Local energies for the Bose–Hubbard model on an open chain of four sites

The bonds ⟨ij⟩ are 1–2, 2–3, 3–4. N bosons have H = −Σ t(bᵢ†bⱼ + bⱼ†bᵢ) + Σ U nᵢ(nᵢ − 1)/2. Enclose the lowest eigenvalue E₀ for
  (a) N = 2; t = 1; U = 8
  (b) N = 2; t = 1; U = 1
  (c) N = 2; t = 1; U = 2

Bounds are rounded outwards (lower ones down, upper ones up). Percentages come from the rounded numbers as printed.

(a) Use the symmetric wavefunction ψ of the N positions, labelled by the sites' occupations. A hop from a site with n bosons then carries a factor n. No off-diagonal element is positive, so by Perron–Frobenius some ground state is nonnegative and has every symmetry. Up to the site permutation (1 4)(2 3), the amplitudes (with their weights) are ψ₁ on 2000 (2), ψ₂ on 1100 (4), ψ₃ on 1010 (4), ψ₄ on 1001 (2), ψ₅ on 0200 (2), ψ₆ on 0110 (2). The weight w counts the configurations that share an amplitude, times N!/Π nᵢ!. H is symmetric for the squared norm Σ wψ², and ⟨H⟩ = Σ wψ(Hψ)/Σ wψ². On the amplitudes, H acts as
  (Hψ)₁ = 8ψ₁ − 2ψ₂
  (Hψ)₂ = −ψ₁ − ψ₃ − ψ₅
  (Hψ)₃ = −ψ₂ − ψ₄ − ψ₆
  (Hψ)₄ = −2ψ₃
  (Hψ)₅ = −2ψ₂ + 8ψ₅ − 2ψ₆
  (Hψ)₆ = −2ψ₃ − 2ψ₅
The row sums are 6, −3, −3, −2, 4, −4, so E₀ ≥ −4 (Gershgorin).

For any positive ψ, the lowest level is a weighted average of the entry-by-entry ratios Hψ/ψ, as the overlap of ψ with that nonnegative ground state shows. So the least ratio is a lower bound (Barta), while ⟨H⟩ is an upper bound. ψ = (1, 2, 3, 3, 1, 3) gives Hψ = (4, −5, −8, −6, −2, −8), with ratios of about 4, −2.5, −2.67, −2, −2, −2.67. The least gives E₀ ≥ −8/3 ≥ −2.6667, and ⟨H⟩ = (8 − 40 − 96 − 36 − 4 − 48)/(2 + 16 + 36 + 18 + 2 + 18) = −54/23 ≤ −2.3478.

ψ = (2, 9, 15, 12, 5, 16) gives Hψ = (−2, −22, −37, −30, −10, −40), with ratios of about −1, −2.44, −2.47, −2.5, −2, −2.5. The least gives E₀ ≥ −5/2 = −2.5, and ⟨H⟩ = (−8 − 792 − 2220 − 720 − 100 − 1280)/(8 + 324 + 900 + 288 + 50 + 512) = −2560/1041 ≤ −2.4591.

ψ = (7, 35, 60, 49, 19, 64) gives Hψ = (−14, −86, −148, −120, −46, −158), with ratios of about −2, −2.46, −2.47, −2.45, −2.42, −2.47. The least gives E₀ ≥ −79/32 ≥ −2.4688, and ⟨H⟩ = (−196 − 12040 − 35520 − 11760 − 1748 − 20224)/(98 + 4900 + 14400 + 4802 + 722 + 8192) ≤ −2.4608.

Hence −2.4688 ≤ E₀ ≤ −2.4608, a gap of 0.33% of the trial energy's depth below the best unsymmetrized configuration (at 0). Numerically (uncertified) E₀ ≈ −2.46092, so the lower bound has 99% of the slack.

(b) Now
  (Hψ)₁ = ψ₁ − 2ψ₂
  (Hψ)₂ = −ψ₁ − ψ₃ − ψ₅
  (Hψ)₃ = −ψ₂ − ψ₄ − ψ₆
  (Hψ)₄ = −2ψ₃
  (Hψ)₅ = −2ψ₂ + ψ₅ − 2ψ₆
  (Hψ)₆ = −2ψ₃ − 2ψ₅
The row sums are −1, −3, −3, −2, −3, −4, so E₀ ≥ −4.

ψ = (2, 4, 4, 3, 5, 6) gives Hψ = (−6, −11, −13, −8, −15, −18), with ratios of about −3, −2.75, −3.25, −2.67, −3, −3. The least gives E₀ ≥ −13/4 = −3.25, and ⟨H⟩ = (−24 − 176 − 208 − 48 − 150 − 216)/(8 + 64 + 64 + 18 + 50 + 72) = −137/46 ≤ −2.9782.

ψ = (3, 6, 7, 5, 8, 10) gives Hψ = (−9, −18, −21, −14, −24, −30), with ratios −3, −3, −3, −2.8, −3, −3. The least gives E₀ ≥ −3, and ⟨H⟩ = (−54 − 432 − 588 − 140 − 384 − 600)/(18 + 144 + 196 + 50 + 128 + 200) = −1099/368 ≤ −2.9864.

Hence −3 ≤ E₀ ≤ −2.9864, a gap of 0.46% of the trial energy's depth below the best unsymmetrized configuration (at 0). Numerically E₀ ≈ −2.9873, so the lower bound has 93% of the slack.

(c) Now
  (Hψ)₁ = 2ψ₁ − 2ψ₂
  (Hψ)₂ = −ψ₁ − ψ₃ − ψ₅
  (Hψ)₃ = −ψ₂ − ψ₄ − ψ₆
  (Hψ)₄ = −2ψ₃
  (Hψ)₅ = −2ψ₂ + 2ψ₅ − 2ψ₆
  (Hψ)₆ = −2ψ₃ − 2ψ₅
The row sums are 0, −3, −3, −2, −2, −4, so E₀ ≥ −4.

ψ = (2, 3, 3, 2, 3, 4) gives Hψ = (−2, −8, −9, −6, −8, −12), with ratios of about −1, −2.67, −3, −3, −2.67, −3. The least gives E₀ ≥ −3, and ⟨H⟩ = (−8 − 96 − 108 − 24 − 48 − 96)/(8 + 36 + 36 + 8 + 18 + 32) = −190/69 ≤ −2.7536.

ψ = (3, 7, 9, 7, 8, 12) gives Hψ = (−8, −20, −26, −18, −22, −34), with ratios of about −2.67, −2.86, −2.89, −2.57, −2.75, −2.83. The least gives E₀ ≥ −26/9 ≥ −2.8889, and ⟨H⟩ = (−48 − 560 − 936 − 252 − 352 − 816)/(18 + 196 + 324 + 98 + 128 + 288) = −741/263 ≤ −2.8174.

ψ = (21, 50, 64, 46, 56, 85) gives Hψ = (−58, −141, −181, −128, −158, −240), with ratios of about −2.76, −2.82, −2.83, −2.78, −2.82, −2.82. The least gives E₀ ≥ −181/64 ≥ −2.8282, and ⟨H⟩ = (−2436 − 28200 − 46336 − 11776 − 17696 − 40800)/(882 + 10000 + 16384 + 4232 + 6272 + 14450) ≤ −2.8196.

Hence −2.8282 ≤ E₀ ≤ −2.8196, a gap of 0.31% of the trial energy's depth below the best unsymmetrized configuration (at 0). Numerically E₀ ≈ −2.81974, so the lower bound has 98% of the slack.